Local energies for the Bose–Hubbard model on a star with three arms

The bonds ⟨ij⟩ are 1–2, 1–3, 1–4. N bosons have H = −Σ t(bᵢ†bⱼ + bⱼ†bᵢ) + Σ U nᵢ(nᵢ − 1)/2. Enclose the lowest eigenvalue E₀ for
  (a) N = 4; t = 1; U = 2 on site 1 and 8 elsewhere
  (b) N = 4; t = 1; U = 6

Bounds are rounded outwards (lower ones down, upper ones up). Percentages come from the rounded numbers as printed.

(a) Use the symmetric wavefunction ψ of the N positions, labelled by the sites' occupations. A hop from a site with n bosons then carries a factor n. No off-diagonal element is positive, so by Perron–Frobenius some ground state is nonnegative and has every symmetry. Up to the site permutations (2 3 4) and (2 3), the amplitudes (with their weights) are ψ₁ on 4000 (1), ψ₂ on 3100 (12), ψ₃ on 2200 (18), ψ₄ on 2110 (36), ψ₅ on 1300 (12), ψ₆ on 1210 (72), ψ₇ on 1111 (24), ψ₈ on 0400 (3), ψ₉ on 0310 (24), ψ₁₀ on 0220 (18), ψ₁₁ on 0211 (36). The weight w counts the configurations that share an amplitude, times N!/Π nᵢ!. H is symmetric for the squared norm Σ wψ², and ⟨H⟩ = Σ wψ(Hψ)/Σ wψ². On the amplitudes, H acts as
  (Hψ)₁ = 12ψ₁ − 12ψ₂
  (Hψ)₂ = −ψ₁ + 6ψ₂ − 3ψ₃ − 6ψ₄
  (Hψ)₃ = −2ψ₂ + 10ψ₃ − 2ψ₅ − 4ψ₆
  (Hψ)₄ = −2ψ₂ + 2ψ₄ − 4ψ₆ − 2ψ₇
  (Hψ)₅ = −3ψ₃ + 24ψ₅ − ψ₈ − 2ψ₉
  (Hψ)₆ = −ψ₃ − 2ψ₄ + 8ψ₆ − ψ₉ − ψ₁₀ − ψ₁₁
  (Hψ)₇ = −3ψ₄ − 3ψ₁₁
  (Hψ)₈ = −4ψ₅ + 48ψ₈
  (Hψ)₉ = −ψ₅ − 3ψ₆ + 24ψ₉
  (Hψ)₁₀ = −4ψ₆ + 16ψ₁₀
  (Hψ)₁₁ = −2ψ₆ − 2ψ₇ + 8ψ₁₁
The row sums are 0, −4, 2, −6, 18, 2, −6, 44, 20, 12, 4, so E₀ ≥ −6 (Gershgorin).

For any positive ψ, the lowest level is a weighted average of the entry-by-entry ratios Hψ/ψ, as the overlap of ψ with that nonnegative ground state shows. So the least ratio is a lower bound (Barta), while ⟨H⟩ is an upper bound. ψ = (3, 3, 1, 3, 1, 1, 3, 1, 1, 1, 1) gives Hψ = (0, −6, −2, −10, 18, −2, −12, 44, 20, 12, 0), with ratios of about 0, −2, −2, −3.33, 18, −2, −4, 44, 20, 12, 0. The least gives E₀ ≥ −4, and ⟨H⟩ = (−216 − 36 − 1080 + 216 − 144 − 864 + 132 + 480 + 216)/(9 + 108 + 18 + 324 + 12 + 72 + 216 + 3 + 24 + 18 + 36) = −54/35 ≤ −1.5428.

ψ = (11, 13, 4, 16, 1, 4, 20, 1, 1, 1, 5) gives Hψ = (−24, −41, −4, −50, 9, −11, −63, 44, 11, 0, −8), with ratios of about −2.18, −3.15, −1, −3.125, 9, −2.75, −3.15, 44, 11, 0, −1.6. The least gives E₀ ≥ −41/13 ≥ −3.1539, and ⟨H⟩ = (−264 − 6396 − 288 − 28800 + 108 − 3168 − 30240 + 132 + 264 − 1440)/(121 + 2028 + 288 + 9216 + 12 + 1152 + 9600 + 3 + 24 + 18 + 900) ≤ −3.0002.

Hence −3.1539 ≤ E₀ ≤ −3.0002, a gap of 5.1% of the trial energy's depth below the best unsymmetrized configuration (at 0). Numerically (uncertified) E₀ ≈ −3.0332, so the lower bound has 79% of the slack.

(b) Now
  (Hψ)₁ = 36ψ₁ − 12ψ₂
  (Hψ)₂ = −ψ₁ + 18ψ₂ − 3ψ₃ − 6ψ₄
  (Hψ)₃ = −2ψ₂ + 12ψ₃ − 2ψ₅ − 4ψ₆
  (Hψ)₄ = −2ψ₂ + 6ψ₄ − 4ψ₆ − 2ψ₇
  (Hψ)₅ = −3ψ₃ + 18ψ₅ − ψ₈ − 2ψ₉
  (Hψ)₆ = −ψ₃ − 2ψ₄ + 6ψ₆ − ψ₉ − ψ₁₀ − ψ₁₁
  (Hψ)₇ = −3ψ₄ − 3ψ₁₁
  (Hψ)₈ = −4ψ₅ + 36ψ₈
  (Hψ)₉ = −ψ₅ − 3ψ₆ + 18ψ₉
  (Hψ)₁₀ = −4ψ₆ + 12ψ₁₀
  (Hψ)₁₁ = −2ψ₆ − 2ψ₇ + 6ψ₁₁
The row sums are 24, 8, 4, −2, 12, 0, −6, 32, 14, 8, 2, so E₀ ≥ −6.

ψ = (1, 2, 1, 3, 1, 2, 6, 1, 1, 1, 2) gives Hψ = (12, 14, −2, −6, 12, 1, −15, 32, 11, 4, −4), with ratios 12, 7, −2, −2, 12, 0.5, −2.5, 32, 11, 4, −2. The least gives E₀ ≥ −5/2 = −2.5, and ⟨H⟩ = (12 + 336 − 36 − 648 + 144 + 144 − 2160 + 96 + 264 + 72 − 288)/(1 + 48 + 18 + 324 + 12 + 288 + 864 + 3 + 24 + 18 + 144) = −129/109 ≤ −1.1834.

ψ = (1, 3, 2, 7, 1, 3, 19, 1, 1, 1, 6) gives Hψ = (0, 5, 4, −14, 9, −6, −39, 32, 8, 0, −8), with ratios of about 0, 1.67, 2, −2, 9, −2, −2.05, 32, 8, 0, −1.33. The least gives E₀ ≥ −39/19 ≥ −2.0527, and ⟨H⟩ = (180 + 144 − 3528 + 108 − 1296 − 17784 + 96 + 192 − 1728)/(1 + 108 + 72 + 1764 + 12 + 648 + 8664 + 3 + 24 + 18 + 1296) ≤ −1.8727.

Hence −2.0527 ≤ E₀ ≤ −1.8727, a gap of 9.6% of the trial energy's depth below the best unsymmetrized configuration (at 0). Numerically E₀ ≈ −1.9229, so the lower bound has 72% of the slack.